Lower bounds from smaller clusters, for charges (−2, −1, +3, −1) of masses (2, 1.5, 1, 1) in a plane

Four point charges move in a continuous plane, with H = Σ pᵢ²/2mᵢ + Σᵢ<ⱼ qᵢqⱼ/rᵢⱼ and ħ = 1. Particles 1 to 4 have charges −2, −1, +3, −1 and masses 2, 1.5, 1, 1. E is the bottom of the spectrum, at zero total momentum. Labels such as 13 name groups of particles. Bound E by splitting H.

Bounds are rounded outwards (lower ones down, upper ones up), with each ν in the sums over pairs rounded down. Gaps, and percentages of them, come from the printed numbers.

If H is split into pieces, E is at least the sum of their ground energies. An attraction −g/r with kinetic energy νk²/2, where the momentum k is conjugate to the separation, has the ground energy −2g²/ν. An isolated pair has ν = 1/mᵢ + 1/mⱼ:
attracting pairs | g | ν | energy alone
13 | 6 | 1.5 | −48
23 | 3 | 5/3 | −10.8
34 | 3 | 2 | −9

Drop the repulsions (12, 14, 24) and divide each particle's kinetic energy equally among its attractions. Rounded down, the pairs get ν₁₃ = 5/6; ν₂₃ = 1; ν₃₄ = 4/3, so E ≥ −2[36/(5/6) + 9/1 + 9/(4/3)] = −117.90. Better, particle 3 gives 0.94 to 13 and 0.06 to 23. Then ν₁₃ = 1.44; ν₂₃ = 0.7266; ν₃₄ = 1, and E ≥ −2[36/1.44 + 9/0.7266 + 9/1] ≥ −92.78.

At zero total momentum p₁ can be eliminated, and any combination Σcₙpₙ with cⱼ − cᵢ = 1 (and c₁ = 0) is conjugate to the separation of i and j. A semidefinite program picks
k₁₃ = 0.48p₂ + p₃ + 0.47p₄, ν₁₃ = 1.435
k₂₃ = −0.82p₂ + 0.18p₃ − 0.09p₄, ν₂₃ = 1.225
k₃₄ = 0.06p₂ − 0.12p₃ + 0.88p₄, ν₃₄ = 1.505
To three decimals, Σνk² is 1.16p₂² + 1.496p₃² + 1.492p₄² + 0.994p₂·p₃ + 0.987p₂·p₄ + 0.991p₃·p₄, and twice the kinetic energy is 1.167p₂² + 1.5p₃² + 1.5p₄² + p₂·p₃ + p₂·p₄ + p₃·p₄. Unrounded, the latter minus the former is positive semidefinite. So E ≥ −2[36/1.435 + 9/1.225 + 9/1.505] ≥ −76.83.

A triple can also keep part of a repulsion. Each takes a positive part of the kinetic form, which fixes its three ν (rounded here, with their shares of the isolated values; the rest of each is spent in triples that lack that pair). Its energy is at least inf (hφ)/φ for its Hamiltonian h and any φ > 0 (Barta). Here log φ is a polynomial of 255 terms in compactified distances, and Bernstein expansions verify the infimum. With optimized shares:
123: potential −3.96/r₁₃ − 2.25/r₂₃ + 2/r₁₂, with ν₁₃ = 0.9905 (66%), ν₂₃ = 1.0290 (62%), ν₁₂ = 0.5266 (45%). Its pair 13 alone would have −31.66, and the triple is above −32.583.
134: potential −2.04/r₁₃ − 2.1/r₃₄ + 2/r₁₄, with ν₁₃ = 0.5083 (34%), ν₃₄ = 0.9712 (49%), ν₁₄ = 0.5422 (36%). Its pair 13 alone would have −16.37, and the triple is above −16.696.
234: potential −0.75/r₂₃ − 0.9/r₃₄ + 1/r₂₄, with ν₂₃ = 0.5332 (32%), ν₃₄ = 0.7671 (38%), ν₂₄ = 0.5906 (35%). Its pair 34 alone would have −2.112, and the triple is above −2.179.
So E ≥ −32.583 − 16.696 − 2.179 ≥ −51.46.

From above, 200 correlated Gaussians give E ≤ −50.53, in ball arithmetic. Relative to that energy:
pieces | E ≥ | gap | seconds
pairs, equal shares | −117.90 | 133% | –
pairs, tuned shares | −92.78 | 84% | –
pairs, mixed momenta | −76.83 | 52% | 0.03
triples | −51.46 | 1.8% | 110
Thus −51.46 ≤ E ≤ −50.53, from the row for triples. Triples close 96% of the gap that pairs leave.

The rest is uncertified. The triples' own trial energies add up to −51.08, so up to about 41% of their gap comes from bounding them, and the rest from the splitting. With the repulsions dropped, the best triples would give about −75.2. In the Gaussian state the repulsion is 7.22 (12), 2.78 (14) and 0.973 (24), or 42% of the pairs' gap of 26.30. Each triple's mean in that state exceeds its bound. The last column is the loss, relative to |E|, of the best splitting without that triple and its copies.
triple | mean | excess, over all copies | loss without it
123 | −32.210 | 0.373 | 25%
134 | −16.372 | 0.324 | 18%
234 | −1.949 | 0.230 | 3.2%

The relaxations' optimal ⟨1/r⟩, beside the Gaussian state's:
pairs | coupling | pairs' optimum | triples' optimum | Gaussians
12 | +2 | dropped | 3.3 | 3.61
13 | −6 | 16.7 | 16 | 15.8
14 | +2 | dropped | 2.1 | 1.39
23 | −3 | 9.80 | 4.1 | 4.19
24 | +1 | dropped | 1.1 | 0.973
34 | −3 | 7.97 | 2.6 | 1.50